Zero-energy scattering off a soft barrier

In three dimensions H = −∇² + V (ħ²/2m = 1), with V = 100/r − 200 + 100r for r < 1 and V = 0 beyond. The regular zero-energy solution with ℓ = 2 has the radial part r²(1 − a/r⁵) outside. Enclose a.

Bounds are rounded outwards (lower ones down, upper ones up). Gaps and percentages come from the rounded numbers as printed.

Write that part as r²f. Then f + Kf = 1, where K takes each rⁿ in Vf to ((n + 7)/5 − rⁿ⁺²)/((n + 2)(n + 7)). K is positive for the product (f, g) = (1/5)∫Vfg r⁶dr, and a = (1, (1 + K)⁻¹1). The Born terms are mₖ = (1, Kᵏ1).

m₀ = (1, 1) = 10/3 − 40/7 + 5/2 = 5/42. As K ≥ 0, a ≤ 5/42 < 0.1191.

K1 = 20/3 − 50r/3 + 100r²/7 − 25r³/6, so m₁ = (1, K1) = 200/9 − 600/7 + 950/7 − 20750/189 + 950/21 − 250/33 = 200/2079. Schwinger's a ≥ 2(1, g) − (g, (1 + K)g) with constant g gives a ≥ m₀²/(m₀ + m₁) = (5/42)²/(895/4158) = 165/2506 > 0.0658.

m₂ = (K1, K1) = 4000/27 − 8000/9 + 16750/7 − 710000/189 + 1653500/441 − 1310000/539 + 1759375/1764 − 193750/819 + 3125/126 = 90625/756756. The same step on m₀ − a = (1, K(1 + K)⁻¹1) gives a ≤ m₀ − m₁²/(m₁ + m₂) = 5/42 − (200/2079)²/(54475/252252) < 0.0762.

So 0.0658 ≤ a ≤ 0.0762, a gap of 14% of a itself. Numerically (uncertified) a ≈ 0.07315. On the same scale the lower bound misses it by 10%, and the upper bounds 0.1191 and 0.0762 by 63% and 4.2%. The partial sums of the Born series Σ(−1)ᵏmₖ are 0.119, 0.0228 and 0.143, and it diverges, since its terms have begun to grow.